How low can the lattice energy of rigid-ion AgVF₆ be, over all crystal structures?

Ions are modelled as classical hard spheres with central point charges: Ag⁺ of radius 1.15 Å, V⁵⁺ of radius 0.45 Å and F⁻ of radius 1.35 Å. Two ions that don't overlap have the energy Z_i Z_j/r, with r in Å, so the unit is e²/(4πε₀ Å), about 14.4 eV. The radii only define a model, which needn't reproduce a real compound. Bound E₀, the infimum of the Ewald energy per formula unit over all periodic arrangements with the composition AgVF₆, at any density and with any cell.

Bounds are rounded outwards (lower ones down, upper ones up). Gaps come from the printed bounds.

Onsager spreads each charge over its ion's surface. By Newton's theorem no pair energy changes, and the total with the self-energies Z²/(2R) is a nonnegative field energy. So E₀ ≥ −(1/1.15 + 25/0.45 + 6/1.35)/2 ≈ −(0.8696 + 55.5556 + 4.4444)/2 ≥ −30.5. Shells of like sign may overlap, since that only lowers their repulsion. So the cations' shells can grow by δ if the anions' shrink by δ. The best δ solves 1/(1.15 + δ)² + 25/(0.45 + δ)² = 6/(1.35 − δ)², and δ = 0.76 gives E₀ ≥ −(1/1.91 + 25/1.21 + 6/0.59)/2 ≈ −(0.5236 + 20.6612 + 10.1695)/2 ≥ −15.68.

The contact distances are Ag–Ag 2.3, Ag–V 1.6, Ag–F 2.5, V–V 0.9, V–F 1.8, F–F 2.7, and the radius ratios are 0.85 and 0.33. Each structure type (or its antitype) below has its free parameters tuned within a range and is shrunk until ions touch. Only the nearest shells are listed.
type | F around Ag | F around V | touching, to 0.5% | volume (Å³) | E, at most
NaSbF₆ | 6 at 2.51, 24 at 4.81 | 6 at 1.91, 24 at 5.08 | Ag–F, F–F | 173 | −11.02
The first is Fm-3m with a = 8.839, Ag at (1/2, 1/2, 1/2), V at (0, 0, 0), F at (0.216, 0, 0).
The NaSbF₆ type lies 4.66 above the better smearing bound. No shells overlap in it, so all of that is field energy.

More generally, replace each pair energy by a smooth h_ij(r) that is no larger beyond contact. If the matrix of Fourier transforms ĥ_ij(k) is positive semidefinite, the sum of h over all pairs and self-pairs is a sum of squares over k, so E₀ ≥ −[h_AgAg(0) + h_VV(0) + 6h_FF(0)]/2. A semidefinite program takes h_ij as a Gaussian-smoothed pair energy plus a polynomial in r² times a Gaussian, and interval arithmetic verifies it. Its dual is the relaxed optimum, a set of neighbour shells (uncertified, and counted only above 0.02 neighbours) that no crystal need have. Gaps are relative to the best lattice energy found.
method | F touching Ag | F touching V | h_AgAg(0), h_VV(0), h_FF(0) | lower bound | gap | seconds (per Gaussian width)
ionic radii | – | – | 0.870, 55.556, 0.741 | −30.5 | 177% | –
shifted radii | – | – | 0.524, 20.661, 1.695 | −15.68 | 42% | –
degree 3 | 0 | 7.81 | 0.477, 14.472, 1.646 | −12.42 | 13% | 0.1
degree 7 | 1.46 | 7.37 | 0.414, 14.399, 1.599 | −12.21 | 11% | 0.8
degree 15 | 1.46 | 7.33 | 0.411, 14.391, 1.595 | −12.19 | 11% | 1.7
degree 23 | 1.46 | 7.33 | 0.411, 14.388, 1.595 | −12.19 | 11% | 4.0
So −12.19 ≤ E₀ ≤ −11.02.

nearest shells | relaxed optimum | NaSbF₆ type
Ag around Ag | – | 12 at 6.25, 6 at 8.84
V around Ag | 0.62 at 4.60, 1.82 at 5.79 | 6 at 4.42, 8 at 7.65
F around Ag | 1.46 at 2.50, 5.12 at 4.77 | 6 at 2.51, 24 at 4.81
V around V | 3.36 at 3.92, 12.4 at 5.07 | 12 at 6.25, 6 at 8.84
F around V | 7.33 at 1.80, 32.6 at 4.08 | 6 at 1.91, 24 at 5.08
F around F | 11.1 at 2.70, 18.7 at 4.29 | 4 at 2.70, 4 at 3.55
Without the hard cores between like charges, the bound falls to −14.17, and the optimum has F–F pairs at 1.54.